Testing a bound from the variance for a sech-type well in two-dimensional hyperbolic space

(a) A particle in two-dimensional hyperbolic space of curvature −1 has H = −∇² + V with V = −4 sech⁴r (ħ²/2m = 1), where r is the distance from a fixed point. E₀ is its lowest energy. The ground state has no node, so work among radial states. Here ∇²ψ = ψ″ + ψ′ coth r, with weight sinh r. Put y = sech²r ∈ (0, 1], so that y′ = −2y tanh r, tanh²r = 1 − y and V = −4y². The state ψ = (1 − 3y)φ with φ = (sech r)^(3/2) has mean energy η and variance σ². Let C = η − σ. Prove or refute the claim E₀ ≥ C.
(b) As in (a), with V = −8 sech⁴r (which becomes −8y²), ψ = (1 − 2y)φ and φ = (sech r)^(5/2).

Bounds are rounded outwards (lower ones down, upper ones up), energy variances are rounded up, and in the proof C is rounded towards E₀. Gaps and percentages come from the rounded numbers as printed.

(a) For ψ = (1 − 3y)φ with φ = (sech r)^(3/2), (H − 3)ψ = (−15/4 + 39y − 205y²/4 + 12y³)φ. Averaging over the normalized φ², ⟨yⁿ⁺¹⟩/⟨yⁿ⟩ = (n + 1)/(n + 2), so ⟨y⟩ = 1/2, ⟨y²⟩ = 1/3, ⟨y³⟩ = 1/4, ⟨y⁴⟩ = 1/5, ⟨y⁵⟩ = 1/6 and ⟨y⁶⟩ = 1/7. Then
  ‖ψ‖² = ⟨1 − 6y + 9y²⟩ = 1 − 3 + 3 = 1
  (ψ, (H − 3)ψ) = ⟨−15/4 + 201y/4 − 673y²/4 + 663y³/4 − 36y⁴⟩ = −15/4 + 201/8 − 673/12 + 663/16 − 36/5 = −113/240
  ‖(H − 3)ψ‖² = ⟨225/16 − 585y/2 + 15243y²/8 − 8175y³/2 + 57001y⁴/16 − 1230y⁵ + 144y⁶⟩ = 225/16 − 585/4 + 5081/8 − 8175/8 + 57001/80 − 205 + 144/7 = 2561/280
so η = 3 − 113/240 = 607/240 and σ² = 2561/280 − (113/240)² < 8.93. Exactly, σ² = 3598457/403200, so C = 607/240 − √(3598457/403200) < −0.45826. Some point of the spectrum lies within σ of η, but it need not be the lowest.

For real W(r), integrating ‖ψ′ + Wψ‖² by parts gives H = A†A + U, with A = d/dr + W and U = V + div W − W², where div W = W′ + W coth r. As A†A ≥ 0, E₀ ≥ inf U, and a number lies under U if the difference can be written with no negative term. With W = (a + by) tanh r, U = a − a² + (a² − 2ab + a − b)y + (2ab − b² + 3b − 4)y² + b²y³, and inf U is largest near a = 1.20 and b = 0.707. For W = (6/5 + 7y/10) tanh r,
  div W = 6/5 + y/2 + 21y²/10 and W² = 36/25 + 6y/25 − 119y²/100 − 49y³/100
  U = −6/25 + 13y/50 − 71y²/100 + 49y³/100
  U + 6/25 = 13y/50 − 71y²/100 + 49y³/100 = (49/100)y(y − 71/98)² + 11y/3920 ≥ 0
so E₀ ≥ −6/25 = −0.24. That exceeds C, so the claim is true here.

Upper bound. The mean energy of any trial state is at least E₀. The state ψ = (sech r)^a has ⟨yⁿ⁺¹⟩/⟨yⁿ⟩ = (2a + 2n − 1)/(2a + 2n + 1), and kinetic energy 2a²/(2a + 1). So ⟨H⟩ = 2a²/(2a + 1) − 4(2a − 1)/(2a + 3), which has a minimum near a = 1.43, and a = 10/7 gives E₀ ≤ 200/189 − 52/41 = −1628/7749 < −0.21009.

A more flexible state does better. Take ψ = (1 + y/2)φ with φ = (sech r)^(7/6), so that ψ′/φ = (−7/6 − 19y/12) tanh r. Averaging over the normalized φ², ⟨yⁿ⁺¹⟩/⟨yⁿ⟩ = (3n + 2)/(3n + 5), so ⟨y⟩ = 2/5, ⟨y²⟩ = 1/4, ⟨y³⟩ = 2/11 and ⟨y⁴⟩ = 1/7. Then
  norm = ⟨1 + y + y²/4⟩ = 1 + 2/5 + 1/16 = 117/80
  kinetic = ⟨49/36 + 7y/3 − 19y²/16 − 361y³/144⟩ = 49/36 + 14/15 − 19/64 − 361/792 = 5427/3520
  potential = ⟨−4y² − 4y³ − y⁴⟩ = −1 − 8/11 − 1/7 = −144/77
and E₀ ≤ (5427/3520 − 144/77)/(117/80) = −899/4004 < −0.22452.

So −0.24000 ≤ E₀ ≤ −0.22452, a gap of 3.3% of the binding energy (0.475 below the continuum at 1/4). Numerically (uncertified) E₀ ≈ −0.224623. On the same scale the lower bound misses it by 3.2%, and the upper bounds −0.21009 and −0.22452 by 3.1% and 0.022%. C ≈ −0.458264 lies below the numerical E₀ by 49% of that scale.

(b) For ψ = (1 − 2y)φ with φ = (sech r)^(5/2), (H − 2)ψ = (−23/4 + 177y/4 − 115y²/2 + 16y³)φ. Averaging over the normalized φ², ⟨yⁿ⁺¹⟩/⟨yⁿ⟩ = (n + 2)/(n + 3), so ⟨y⟩ = 2/3, ⟨y²⟩ = 1/2, ⟨y³⟩ = 2/5, ⟨y⁴⟩ = 1/3, ⟨y⁵⟩ = 2/7 and ⟨y⁶⟩ = 1/4. Then
  ‖ψ‖² = ⟨1 − 4y + 4y²⟩ = 1 − 8/3 + 2 = 1/3
  (ψ, (H − 2)ψ) = ⟨−23/4 + 223y/4 − 146y² + 131y³ − 32y⁴⟩ = −23/4 + 223/6 − 73 + 262/5 − 32/3 = 3/20
  ‖(H − 2)ψ‖² = ⟨529/16 − 4071y/8 + 41909y²/16 − 21091y³/4 + 18889y⁴/4 − 1840y⁵ + 256y⁶⟩ = 529/16 − 1357/4 + 41909/32 − 21091/10 + 18889/12 − 3680/7 + 64 = 22639/3360
so η = 2 + (3/20)/(1/3) = 49/20 and σ² = (22639/3360)/(1/3) − (9/20)² < 20.1. Exactly, σ² = 112061/5600, so C = 49/20 − √(112061/5600) < −2.0233.

With W = (a + by) tanh r, U = a − a² + (a² − 2ab + a − b)y + (2ab − b² + 3b − 8)y² + b²y³, and inf U is largest near a = 1.99 and b = 1.06. For W = (39/20 + 11y/10) tanh r,
  div W = 39/20 + 17y/20 + 33y²/10 and W² = 1521/400 + 39y/80 − 77y²/25 − 121y³/100
  U = −741/400 + 29y/80 − 81y²/50 + 121y³/100
  U + 2 = 59/400 + 29y/80 − 81y²/50 + 121y³/100 = (y − 3/4)²(39/200 + 121y/100) + (121/3200 − 41y/1600) ≥ 0
so E₀ ≥ −2. That exceeds C, so the claim is true here.

Upper bound. The state ψ = (sech r)^a has ⟨yⁿ⁺¹⟩/⟨yⁿ⟩ = (2a + 2n − 1)/(2a + 2n + 1), and kinetic energy 2a²/(2a + 1). So ⟨H⟩ = 2a²/(2a + 1) − 8(2a − 1)/(2a + 3), which has a minimum near a = 2.55, and a = 5/2 gives E₀ ≤ 25/12 − 4 = −23/12 < −1.9166.

A more flexible state does better. Take ψ = (1 + 3y/4)φ with φ = sech²r, so that ψ′/φ = (−2 − 3y) tanh r. Averaging over the normalized φ², ⟨yⁿ⁺¹⟩/⟨yⁿ⟩ = (2n + 3)/(2n + 5), so ⟨y⟩ = 3/5, ⟨y²⟩ = 3/7, ⟨y³⟩ = 1/3 and ⟨y⁴⟩ = 3/11. Then
  norm = ⟨1 + 3y/2 + 9y²/16⟩ = 1 + 9/10 + 27/112 = 1199/560
  kinetic = ⟨4 + 8y − 3y² − 9y³⟩ = 4 + 24/5 − 9/7 − 3 = 158/35
  potential = ⟨−8y² − 12y³ − 9y⁴/2⟩ = −24/7 − 4 − 27/22 = −1333/154
and E₀ ≤ (158/35 − 1333/154)/(1199/560) < −1.9343.

So −2.0000 ≤ E₀ ≤ −1.9343, a gap of 3.0% of the binding energy (2.19 below the continuum at 1/4). Numerically (uncertified) E₀ ≈ −1.93537. On the same scale the lower bound misses it by 3.0%, and the upper bounds −1.9166 and −1.9343 by 0.86% and 0.049%. C ≈ −2.02335 lies below the numerical E₀ by 4.0% of that scale.